Ising model on the bcc lattice, with J₁, J₂, J₃, J₄, J₆ and h

The infinite bcc lattice consists of the integer points (x, y, z) with all three coordinates even or all odd, with metric R² = x² + y² + z². Each site has a spin σ = ±1, and H = Σ J σᵢσⱼ − Σ h σᵢ, counting each pair once, with couplings labelled by symmetry class.

class | R² | example | pairs per site
1 | 3 | (0,0,0) to (1,1,1) | 4
2 | 4 | (0,0,0) to (2,0,0) | 3
3 | 8 | (0,0,0) to (2,2,0) | 6
4 | 11 | (0,0,0) to (3,1,1) | 12
6 | 16 | (0,0,0) to (4,0,0) | 3

Bound the ground-state energy per site, E₀, for (J₁, J₂, J₃, J₄, J₆, h) = (4, 3, −1, 1, 2, 32), (4, 2, 1, 1, −1, 73), (10, −7, 9, 9, −8, 248) and (5, 3, 5, 3, 4, 177).

With spatial averages M = ⟨σ⟩ and C = ⟨σᵢσⱼ⟩, the energy per site is E = 4J₁C₁ + 3J₂C₂ + 6J₃C₃ + 12J₄C₄ + 3J₆C₆ − hM. An inequality that holds in every state of a small cluster can be averaged over all the cluster's symmetry images. That makes it a linear constraint on these moments in any configuration, periodic or not. Below, a, b, c, … are the values on a cluster's sites, in order, and brackets give the classes of their pairs. Each step adds a constraint that the last optimum violates, and minimizes E again. The steps were picked from a wider search, with the final certificate known.

For (4, 3, −1, 1, 2, 32), E = −32M + 16C₁ + 9C₂ − 6C₃ + 12C₄ + 6C₆. Term by term, E ≥ −81 at the moments (M, C₁, C₂, C₃, C₄, C₆) = (1, −1, −1, 1, −1, −1).
On the pair a (0,0,0), b (1,1,1) [in class 1], L₁ = ⟨(1−a)(1−b)⟩ = 1 − 2M + C₁ ≥ 0. It was −2 at the last optimum; now linear programming gives E ≥ −49 at (1, 1, −1, 1, −1, −1).
On (0,0,0), (3,1,1) [in class 4], L₂ = ⟨(1−a)(1−b)⟩ = 1 − 2M + C₄ ≥ 0. It was −2, but (0, −1, −1, 1, −1, −1) still reaches −49.
On the triangle a (0,0,0), b (4,0,0), c (1,1,1) [ac in class 1; bc in 4; ab in 6], ⟨(a+b+c)²⟩ = 3 + 2C₁ + 2C₄ + 2C₆ ≥ 1, as the sum is odd, so L₃ = 1 + C₁ + C₄ + C₆ ≥ 0. It was −2; now E ≥ −37 at (1/2, 0, −1, 1, 0, −1).
On (−2,0,0), (2,0,0), (0,2,0) [ac, bc in 3; ab in 6], (a+b−c)² ≥ 1 gives L₄ = 1 − 2C₃ + C₆ ≥ 0. It was −2, but (0, −1, −1, 1, −1, 1) still reaches −37.
On (0,0,0), (2,0,0), (1,1,1) [ac, bc in 1; ab in 2], (a+b+c)² ≥ 1 gives L₅ = 1 + 2C₁ + C₂ ≥ 0. It was −2; now E ≥ −31 at (1/2, 0, −1, 0, 0, −1).
On (−2,0,0), (0,0,0), (2,0,0) [ab, bc in 2; ac in 6], (a+b+c)² ≥ 1 gives L₆ = 1 + 2C₂ + C₆ ≥ 0. It was −2; now E ≥ −27 at (1/3, −1/3, −1/3, 1/3, −1/3, −1/3).
On the tetrahedron a (0,0,0), b (2,0,0), c (1,−1,1), d (1,1,1) [ac, ad, bc, bd in 1; ab, cd in 2], ⟨(a+b+c+d−1)²⟩ = 5 − 8M + 8C₁ + 4C₂ ≥ 1, so L₇ = 1 − 2M + 2C₁ + C₂ ≥ 0. It was −2/3; now E ≥ −23 at (0, −1/5, −3/5, 3/5, −1, 1/5).
On the tetrahedron a (0,0,0), b (4,0,0), c (1,−1,1), d (1,1,1) [ac, ad in 1; cd in 2; bc, bd in 4; ab in 6], ⟨(a+b+c+d−1)²⟩ = 5 − 8M + 4C₁ + 2C₂ + 4C₄ + 2C₆ ≥ 1, so L₈ = 2 − 4M + 2C₁ + C₂ + 2C₄ + C₆ ≥ 0. It was −4/5; now E ≥ −21 at (0, 0, −1, 1, −1, 1).
On the tetrahedron a (3,1,−1), b (0,0,0), c (0,2,0), d (3,1,1) [ad, bc in 2; ab, ac, bd, cd in 4], ⟨(a+b+c+d−1)²⟩ = 5 − 8M + 4C₂ + 8C₄ ≥ 1, so L₉ = 1 − 2M + C₂ + 2C₄ ≥ 0. It was −2; now E ≥ −19 at (2/3, 1/3, −1/3, 1/3, 1/3, −1/3).
The certificate is E + 19 = 4L₁ + 3L₄ + 3L₇ + 3L₈ + 3L₉, in which no term is negative. From above, a search of periodic cells suggests σ = −1 only where x ≡ 0 mod 2 (2-site cell, B2 order). Per cell 8 of 8, 0 of 6, 0 of 12, 24 of 24 and 0 of 6 pairs are antiparallel, and the moments are (0, −1, 1, 1, −1, 1), so E₀ = −19.
Relative to the ordering energy (a uniformly random configuration’s energy minus this one’s), 19, the gap went 326%, 158%, 158%, 95%, 95%, 63%, 42%, 21%, 11%, 0, and dropping one constraint reopens it to 21% (L₄), 13% (L₇), 16% (L₈) or 11% (L₉). Dropping just L₁ costs nothing. The simpler choice of σ = +1 everywhere has moments (1, 1, 1, 1, 1, 1), so the certificate's nonzero terms are L₇ = 2, L₈ = 4 and L₉ = 2, and it lies 3·2 + 3·4 + 3·2 = 24 above the lower bound.

For (4, 2, 1, 1, −1, 73), E = −73M + 16C₁ + 6C₂ + 6C₃ + 12C₄ − 3C₆. With L₁ to L₉, E ≥ −60 at (1, 1, −1, −1, 1, 1).
On (0,0,0), (2,2,0) [in class 3], L₁₀ = ⟨(1−a)(1−b)⟩ = 1 − 2M + C₃ ≥ 0. It was −2; now E ≥ −48 at (1, 1, −1, 1, 1, 1).
On (0,0,0), (2,0,0) [in class 2], L₁₁ = ⟨(1−a)(1−b)⟩ = 1 − 2M + C₂ ≥ 0. It was −2; now E ≥ −79/2 at (1/2, 0, 0, 0, 0, 1).
On a (1,1,−1), b (0,0,0), c (2,0,0), d (0,2,0), e (1,1,1) [ab, ac, ad, be, ce, de in 1; ae, bc, bd in 2; cd in 3], ⟨(a+b+c+d+e−2)²⟩ = 9 − 20M + 12C₁ + 6C₂ + 2C₃ ≥ 1, so L₁₂ = 4 − 10M + 6C₁ + 3C₂ + C₃ ≥ 0. It was −1; now E ≥ −194/5 at (3/5, 1/5, 1/5, 1/5, 1/5, 1).
On the octahedron a (1,1,−1), b (0,0,0), c (2,0,0), d (0,2,0), e (2,2,0), f (1,1,1) [ab, ac, ad, ae, bf, cf, df, ef in 1; af, bc, bd, ce, de in 2; be, cd in 3], ⟨(a+b+c+d+e+f−3)²⟩ = 15 − 36M + 16C₁ + 10C₂ + 4C₃ ≥ 1, so L₁₃ = 7 − 18M + 8C₁ + 5C₂ + 2C₃ ≥ 0. It was −4/5; now E ≥ −115/3 at (2/3, 1/3, 1/3, 1/3, 1/3, 1).
On a (−1,1,−1), b (1,1,−1), c (0,0,0), d (2,0,0), e (0,2,0), f (2,2,0), g (−1,1,1), k (1,1,1) [ac, ae, bc, bd, be, bf, cg, ck, dk, eg, ek, fk in 1; ab, ag, bk, cd, ce, df, ef, gk in 2; ak, bg, cf, de in 3; ad, af, dg, fg in 4], ⟨(a+b+c+d+e+f+g+k−5)²⟩ = 33 − 80M + 24C₁ + 16C₂ + 8C₃ + 8C₄ ≥ 1, so L₁₄ = 4 − 10M + 3C₁ + 2C₂ + C₃ + C₄ ≥ 0. It was −1/3; now E ≥ −151/4 at (3/4, 1/2, 1/2, 1/2, 1/2, 1).
The certificate is E + 151/4 = (43/4)L₁ + (41/4)L₂ + (17/4)L₁₀ + (5/2)L₁₁ + (7/4)L₁₄ + 3(1 − C₆). Take σ = −1 only at (0,0,0), with periods (2,2,2), (2,−2,2), (−2,2,2) (8-site cell). Per cell 8 of 32, 6 of 24, 12 of 48, 24 of 96 and 0 of 24 pairs are antiparallel, which matches the optimum, so E₀ = −151/4.
Relative to the ordering energy, 151/4, the gap went 59%, 27%, 4.6%, 2.8%, 1.5%, 0, and dropping one constraint reopens it to 9.5% (L₁), 27% (L₂), 11% (L₁₀), 3.3% (L₁₁) or 1.5% (L₁₄). As M = 3/4 − (3/4)L₁ − (1/4)L₂ − (1/4)L₁₀ − (1/2)L₁₁ + (1/4)L₁₄, any configuration within ε of E₀ has 3/4 − (1/5)ε ≤ M ≤ 3/4 + (1/7)ε.

For (10, −7, 9, 9, −8, 248), E = −248M + 40C₁ − 21C₂ + 54C₃ + 108C₄ − 24C₆. With L₁ to L₁₄, E ≥ −247 at (0, −1, 1, −1, −1, 1).
On (2,0,0), (0,2,0), (0,0,2) [all pairs in class 3], (a+b+c)² ≥ 1 gives L₁₅ = 1 + 3C₃ ≥ 0. It was −2; now E ≥ −211 at (0, −1, 1, −1/3, −1, 1).
On (0,0,0), (2,2,0), (1,1,1) [ac, bc in 1; ab in 3], (a+b+c)² ≥ 1 gives L₁₆ = 1 + 2C₁ + C₃ ≥ 0. It was −4/3; now E ≥ −195 at (1/3, −1/3, 1, −1/3, −1/3, 1).
On (0,0,0), (2,0,0), (0,2,0) [ab, ac in 2; bc in 3], (b+c−a)² ≥ 1 gives L₁₇ = 1 − 2C₂ + C₃ ≥ 0. It was −4/3; now E ≥ −1589/9 at (1/3, −2/9, 1/3, −1/3, −1/3, 1).
On the tetrahedron a (0,0,0), b (2,2,0), c (−1,1,1), d (1,1,3) [ac in 1; ab, cd in 3; ad, bc, bd in 4], ⟨(a+b+c+d−1)²⟩ = 5 − 8M + 2C₁ + 4C₃ + 6C₄ ≥ 1, so L₁₈ = 2 − 4M + C₁ + 2C₃ + 3C₄ ≥ 0. It was −11/9; now E ≥ −317/2 at (1/2, 0, 1/2, 0, 0, 1).
On a (1,1,−1), b (0,0,0), c (2,0,0), d (0,2,0), e (1,−1,1), f (−1,1,1), g (1,1,1), k (0,0,2) [ab, ac, ad, be, bf, bg, ce, cg, df, dg, ek, fk, gk in 1; ag, bc, bd, bk, eg, fg in 2; ae, af, cd, ck, dk, ef in 3; ak, cf, de in 4], ⟨(a−b+c+d+e+f−g+k−1)²⟩ = 9 − 8M + 2C₁ − 12C₂ + 12C₃ + 6C₄ ≥ 1, so L₁₉ = 4 − 4M + C₁ − 6C₂ + 6C₃ + 3C₄ ≥ 0. It was −1; now E ≥ −767/5 at (9/20, −1/10, 2/5, 1/10, −1/10, 1).
On a (−1,−1,−1), b (1,1,−1), c (2,0,0), d (0,2,0), e (1,−1,1), f (−1,1,1), g (0,0,2), k (2,2,2), add these lines, whose means follow the arrows:
  −12(a + b + c + d + e + f + g + k) → −96M
  4(bc + bd + ce + df + eg + fg) → 24C₁
  4(be + bf + cd + cg + dg + ef) + 3(ab + ae + af + ck + dk + gk) → 42C₃
  5(ac + ad + ag + bk + ek + fk) + 4(bg + cf + de) → 42C₄
Over 2⁸ states the least sum is −36, so L₂₀ = 6 − 16M + 4C₁ + 7C₃ + 7C₄ ≥ 0. It was −8/5; now E ≥ −147 at (1/4, −1/2, 2/3, 1/2, −1/2, 1).
The certificate is E + 147 = 18L₁ + 62L₂ + (5/2)L₁₈ + (7/2)L₁₉ + 4L₂₀ + 24(1 − C₆). Take σ = −1 only at (0,0,0), (0,2,0), (0,2,2), with periods (2,0,0), (0,4,0), (0,0,4) (8-site cell). Per cell 24 of 32, 4 of 24, 12 of 48, 72 of 96 and 0 of 24 pairs are antiparallel, which matches the optimum, so E₀ = −147.
Relative to the ordering energy, 147, the gap went 68%, 44%, 33%, 20%, 7.8%, 4.4%, 0, and dropping one constraint reopens it to 2.5% (L₁), 35% (L₂), 0.36% (L₁₈), 1.2% (L₁₉) or 4.4% (L₂₀). The simpler choice of σ = −1 only where x ≡ 0 mod 2 (2-site cell, B2 order) has moments (0, −1, 1, 1, −1, 1), so the certificate's nonzero term is L₂₀ = 2, and it lies 4·2 = 8 above the lower bound.

For (5, 3, 5, 3, 4, 177), E = −177M + 20C₁ + 9C₂ + 30C₃ + 36C₄ + 12C₆. With L₁ to L₂₀, E ≥ −1015/11 at (6/11, 4/11, 1/11, 1/11, 1/11, −9/11).
On (0,0,0), (4,0,0) [in class 6], L₂₁ = ⟨(1−a)(1−b)⟩ = 1 − 2M + C₆ ≥ 0. It was −10/11; now E ≥ −821/10 at (3/5, 1/5, 1/2, 1/5, 1/5, 1/5).
On a (0,0,0), b (2,0,0), c (0,2,0), d (2,2,0), e (1,−1,1), f (−1,1,1), g (3,1,1), k (1,3,1), l (1,1,3), add:
  −6(a + b + c + d + e + f + g + k + l) → −54M
  ae + af + be + bg + cf + ck + dg + dk → 8C₁
  ab + ac + bd + cd → 4C₂
  ad + bc + ef + eg + el + fk + fl + gk + gl + kl → 10C₃
  ag + ak + al + bf + bk + bl + ce + cg + cl + de + df + dl → 12C₄
  ek + fg → 2C₆
Over 2⁹ states the least sum is −22, so L₂₂ = 11 − 27M + 4C₁ + 2C₂ + 5C₃ + 6C₄ + C₆ ≥ 0. It was −1; now E ≥ −704/9 at (7/9, 5/9, 5/9, 5/9, 5/9, 5/9).
On a (0,0,−2), b (−1,−1,−1), c (1,1,−1), d (0,−2,0), e (−2,0,0), f (2,0,0), g (0,2,0), k (1,−1,1), l (−1,1,1), m (0,0,2), add:
  −7(a + b + c + d + e + f + g + k + l + m) → −70M
  ab + ac + bd + be + cf + cg + dk + el + fk + gl + km + lm → 12C₁
  ad + ae + af + ag + bc + bk + bl + ck + cl + de + df + dm + eg + em + fg + fm + gm + kl → 18C₃
  ak + al + bf + bg + bm + cd + ce + cm + dl + ek + fl + gk → 12C₄
  am + dg + ef → 3C₆
Over 2¹⁰ states the least sum is −29, so L₂₃ = 29 − 70M + 12C₁ + 18C₃ + 12C₄ + 3C₆ ≥ 0. It was −4/9; now E ≥ −544/7 at (5/7, 4/7, 3/7, 3/7, 3/7, 3/7).
The certificate is E + 544/7 = (90/7)L₂ + (11/7)L₁₀ + (41/7)L₁₁ + 7L₂₁ + (11/7)L₂₂ + (8/7)L₂₃. Take σ = −1 only where 3x − y − 2z ≡ 0 mod 7 (7-site cell). Per cell 6 of 28, 6 of 21, 12 of 42, 24 of 84 and 6 of 21 pairs are antiparallel, which matches the optimum, so E₀ = −544/7.
Relative to the ordering energy, 544/7, the gap went 19%, 5.6%, 0.65%, 0, and dropping one constraint reopens it to 5.5% (L₂), 0.64% (L₁₀), 0.75% (L₁₁), 7.1% (L₂₁), 1.0% (L₂₂) or 0.65% (L₂₃). As M = 5/7 − (6/7)L₂ + (3/7)L₁₀ − (6/7)L₁₁ + (3/7)L₂₂ − (1/7)L₂₃, any configuration within ε of E₀ has 5/7 − (6/41)ε ≤ M ≤ 5/7 + (3/11)ε.

The searches whose results were kept took 2 s.